Barta bounds for the even (1,0) level of charges 1 and 1 in a plane at R = 8

An electron in ℝ² has H = −½Δ − 1/r_A − 1/r_B in atomic units, with A and B fixed 8 apart. With ξ = (r_A+r_B)/8 and η = (r_B−r_A)/8, the even (1,0) state is f(ξ)g(η), where f has one node and g has no node. We enclose its energy E without any integral.

Bounds are rounded outwards (lower ones down, upper ones up). Gaps come from the printed bounds.

For E = −(1/32)p², 2r_Ar_B(H−E) acts on fg as the sum of
X = −(ξ²−1)∂² − ξ∂ + p²(ξ²−1) − 16ξ and Y = −(1−η²)∂² + η∂ + p²(1−η²).
X's second eigenvalue α and Y's lowest β grow with p and cancel at this level, so α + β ≥ 0 at some p proves E ≥ −(1/32)p². Barta's inequality, applied between the nodes, keeps them within the ranges of Xf/f and Yg/g for trial functions with the right numbers of nodes. These ratios have poles unless Xf and Yg vanish at the nodes.

From below, take p = 3.217, t = (ξ−1)/(ξ+1) in [0,1), and f = (ξ+1)^(1.987) e^(−3.217ξ)h(t). Then Xf/f has the term (6.434×2.487 − 16)ξ ≥ 0.001358, and the rest is −13.7779 − 2.9547t − [t(1−t)²h″ + (0.5 − 10.894t − 2.474t²)h′]/h. Put h = (t−0.0457)exp(∫v dt) with v = ℓ + (t−0.0457)(−0.001), where ℓ ≈ 0.0363 has the least degree that makes Xf vanish at 0.0457. That makes the rest
−2.8551 + 0.0596t + 0.0031t² − 0.0009t³ + (7×10⁻⁵)t⁴ − (1×10⁻⁶)t⁵,
which runs from −2.8551 at t = 0 to −2.7933 at 1. Adding the ξ term's 0.001358, α ≥ −2.854.
Put g = exp(∫v dη) with v = 5.188η − 3.542η³ + 1.226η⁵. Then Yg/g = 10.3491 − 10.3491η² − (1−η²)(5.188 + 16.2893η² − 30.6218η⁴ + 25.2667η⁶ − 8.6850η⁸ + 1.5031η¹⁰) + η(5.188η − 3.542η³ + 1.226η⁵)
= 5.1611 − 16.2624η² + 43.3691η⁴ − 54.6625η⁶ + 33.9517η⁸ − 10.1881η¹⁰ + 1.5031η¹²,
whose turning and end values are 5.1611 at η = 0, 2.8608 at ±0.67, 2.8956 at ±0.83, 2.8611 at ±0.97 and 2.8720 at ±1. So β ≥ 2.860, α + β ≥ 0.006, and E ≥ −(1/32)(3.217)² ≥ −0.3235. Here and below, coefficients are shown rounded, but each step and value uses the exact ones.

From above, take p = 3.19, and f = (ξ+1)^(2.007) e^(−3.19ξ)h(t). Then Xf/f has the term (6.38×2.507 − 16)ξ ≤ −0.00534, and the rest is −13.8082 − 3.0245t − [t(1−t)²h″ + (0.5 − 10.746t − 2.514t²)h′]/h. Put h = (t−0.0463)exp(∫v dt) with v = ℓ + (t−0.0463)(−0.001), where ℓ ≈ 0.0348 has the least degree that makes Xf vanish at 0.0463. That makes the rest
−3.0264 + 0.0018t + 0.0037t² − 0.0009t³ + (7×10⁻⁵)t⁴ − (1×10⁻⁶)t⁵,
which runs from −3.0264 at t = 0 to −3.0217 at 1. Adding the ξ term's −0.00534, α ≤ −3.026.
Put g = exp(∫v dη) with v = 7.171η − 7.291η³ + 3.126η⁵. Then Yg/g = 10.1761 − 10.1761η² − (1−η²)(7.171 + 29.5502η² − 88.9375η⁴ + 97.9918η⁶ − 45.5833η⁸ + 9.7719η¹⁰) + η(7.171η − 7.291η³ + 3.126η⁵)
= 3.0051 − 25.3843η² + 111.1968η⁴ − 183.8033η⁶ + 143.5751η⁸ − 55.3552η¹⁰ + 9.7719η¹²,
whose turning and end values are 3.0051 at η = 0, 1.1072 at ±0.43, 3.0051 at ±0.86, 2.9407 at ±0.96 and 3.0060 at ±1. So β ≤ 3.006, α + β ≤ −0.02, and E ≤ −(1/32)(3.19)² ≤ −0.3180.

At p = 3.217, α's floor −2.854 becomes −24.32 with the node 0.0457 at 0.0357, −5.38 with the node 0.0457 at 0.0557 and −2.854 without the coefficient −0.001. At p = 3.217, β's floor 2.860 becomes −2.32 without the coefficient 5.188, −3.11 without the coefficient −3.542 and 1.64 without the coefficient 1.226. Without (ξ+1)^(1.987), Xf/f would fall like −12.783ξ and give no bound.

Tuning p, the nodes and the polynomials in the two exponents, of the listed degrees in t and η, gives these bounds on E. It starts from a fit to the finite-difference results below. The slack is how far the floors lie under α and β at the true p.
degrees | lower | upper | gap/(−E) | slack under α, β | time
1, 0 | −0.414 | −0.220 | 60% | 0.0002, 3 | 90 ms
1, 2 | −0.332 | −0.279 | 16% | 0.0002, 0.4 | 80 ms
2, 4 | −0.325 | −0.310 | 4.7% | 6×10⁻⁶, 0.1 | 0.1 s
2, 6 | −0.3230 | −0.3186 | 1.4% | 6×10⁻⁶, 0.04 | 0.1 s
3, 8 | −0.3224 | −0.3208 | 0.50% | <10⁻⁶, 0.02 | 0.1 s
4, 12 | −0.32198 | −0.32176 | 0.068% | <10⁻⁶, 0.004 | 0.2 s
5, 16 | −0.321902 | −0.321868 | 0.011% | <10⁻⁶, 0.0007 | 0.2 s

Finite differences, uncertified, give E ≈ −0.321885 and α = −β ≈ −2.897, with f vanishing at t ≈ 0.046. At degree 6, the best Yg/g touches its floor at ±0.67 (weight 0.20) and ±0.97 (weight 0.80), the weights being the Lagrange multipliers of the search for the highest floor. As a distribution these have ⟨η²⟩ = 0.84, against the true 0.83.